Delsarte–Yudin bounds for 76 particles on the sphere S² with the Hertzian repulsion max(0, 1 − r/1.1)^(5/2)

N = 76 classical particles lie on the unit sphere in ℝ³, and r is the chord between two. The energy E sums max(0, 1 − r/1.1)^(5/2) over all 2850 pairs, and E₀ is its minimum. Particles may coincide.

Bounds are rounded outwards (lower ones down, upper ones up). Gaps and the slack on the trial come from the printed bounds.

Write max(0, 1 − r/1.1)^(5/2) as f(t), with t = x·y = 1 − r²/2. The zonal polynomials of S² are P₁ = t, P₂ = (3t² − 1)/2, P₃ = (5t³ − 3t)/2, P₄ = (35t⁴ − 30t² + 3)/8, P₅ = (63t⁵ − 70t³ + 15t)/8, … By the addition theorem, each structure factor S_k = 1 + (1/38) Σ_pairs P_k(t) is a sum of squares. For h = Σ c_k P_k,
E = 2888 c₀ − 38 h(1) + Σ_pairs (f − h) + 38 Σ_(k≥1) c_k S_k,
so E₀ ≥ 2888 c₀ − 38 h(1) if h ≤ f and c₁, c₂, … ≥ 0. Numerically f = 0.0384 + 0.104 P₁ + 0.139 P₂ + 0.141 P₃ + 0.117 P₄ + 0.0844 P₅ + 0.0560 P₆ + 0.0381 P₇ + 0.0294 P₈ + … No coefficient with 1 ≤ k ≤ 20 is below −10⁻⁵.

Linear programs find h, and interval arithmetic proves h ≤ f. The dual optimum (uncertified) gives a particle w partners at each contact point t, and its first negative S_k shows the least degree worth trying next. Up to degree 2 nothing beats h = 0 noticeably.
degree | t (w) with w ≥ 0.01 | f(t) | lower bound | next S_k ≤ −0.002 (k ≤ 30) | seconds
3 | −0.583 (37.5), 0.556 (37.5) | 0, 0.008 | 11.0 | S₄ = −28 | 0.07
4 | −1 (8.3), −0.3 (38.4), 0.666 (28.3) | 0, 0, 0.033 | 36.0 | S₅ = −29 | 0.2
5 | −0.778 (20.8), −0.015 (33.3), 0.749 (20.9) | 0, 0, 0.076 | 59.9 | S₆ = −22 | 0.2
7 | −0.868 (12.5), −0.379 (23), 0.193 (15.6), 0.455 (11.9), 0.843 (12.1) | 0, 0, 0, 0.001, 0.169 | 77.28 | S₈ = −15 | 0.2
9 | −0.908 (8.8), −0.548 (17.8), −0.021 (21.2), 0.507 (17.9), 0.873 (9.3) | 0, 0, 0, 0.003, 0.216 | 78.52 | S₁₀ = −16 | 0.1
12 | −1 (1.4), …, 0.191 (13.9), 0.498 (9.3), 0.715 (8), 0.906 (5.8) | 0, …, 0, 0.002, 0.055, 0.286 | 80.714 | S₁₃ = −5.2 | 0.1
30 | −1 (1), …, 0.608 (3.6), 0.713 (3.6), 0.791 (3.3), 0.912 (5) | 0, …, 0.017, 0.054, 0.109, 0.301 | 80.857 | – | 0.3

The best of 300 descents has, numerically, the point group C1 and 76 inequivalent sites, with t from −0.999 to 0.933. Its S_k start 2.2×10⁻⁶, 2.6×10⁻⁵, 6.1×10⁻⁶, 3.0×10⁻⁵, 0.00022, 0.00042, 0.00085, 0.0018. Its verified energy gives 80.857 ≤ E₀ ≤ 80.982. Random positions average 109.48, so the correlation energy (the amount that the upper bound saves) is 28.50. Relative to the correlation energy, the gap is 246% at degree 3, 158% at 4, 74% at 5, 13% at 7, 8.6% at 9, 0.94% at 12 and 0.44% at 30.

A short certificate is exactly
h = 0.03488 + 0.0943 P₁ + 0.1253 P₂ + 0.1234 P₃ + 0.0967 P₄ + 0.0617 P₅ + 0.0318 P₆ + 0.0137 P₇ + 0.005 P₈ + 0.0018 P₉,
with h ≤ f proved on 33 subintervals. It has h(1) = 0.58858 against f(1) = 1, so E₀ ≥ 78.36. Its slack on the trial is 2.62. From unrounded values, the S_k supply 0.1% of that. The table shares out the rest, assigning the trial's pairs to the nearest local minimum of f − h.
t | P₁, P₂, P₃, P₄, P₅, P₆, P₇, P₈, P₉ | f | h | pairs | share of slack
−0.907 | −0.907, 0.734, −0.505, 0.251, −0.006, −0.2, 0.341, −0.405, 0.391 | 0 | −0.00007 | 376 | 4.0%
−0.552 | −0.552, −0.043, 0.408, −0.361, 0.033, 0.268, −0.303, 0.079, 0.187 | 0 | −0.00008 | 616 | 4.1%
−0.023 | −0.023, −0.499, 0.034, 0.373, −0.043, −0.309, 0.05, 0.268, −0.056 | 0 | −0.00007 | 812 | 10.7%
0.507 | 0.507, −0.114, −0.435, −0.3, 0.074, 0.319, 0.237, −0.054, −0.262 | 0.00295 | 0.00292 | 632 | 27.0%
0.873 | 0.873, 0.643, 0.354, 0.058, −0.192, −0.355, −0.412, −0.363, −0.233 | 0.21610 | 0.21610 | 414 | 54.1%

The same h gives E₀ ≥ 0.01744N² − 0.29429N for every N.
N | lower | upper
74 | 73.72 | 76.12
75 | 76.02 | 78.53
76 | 78.36 | 80.982
77 | 80.74 | 83.47
78 | 83.15 | 86.01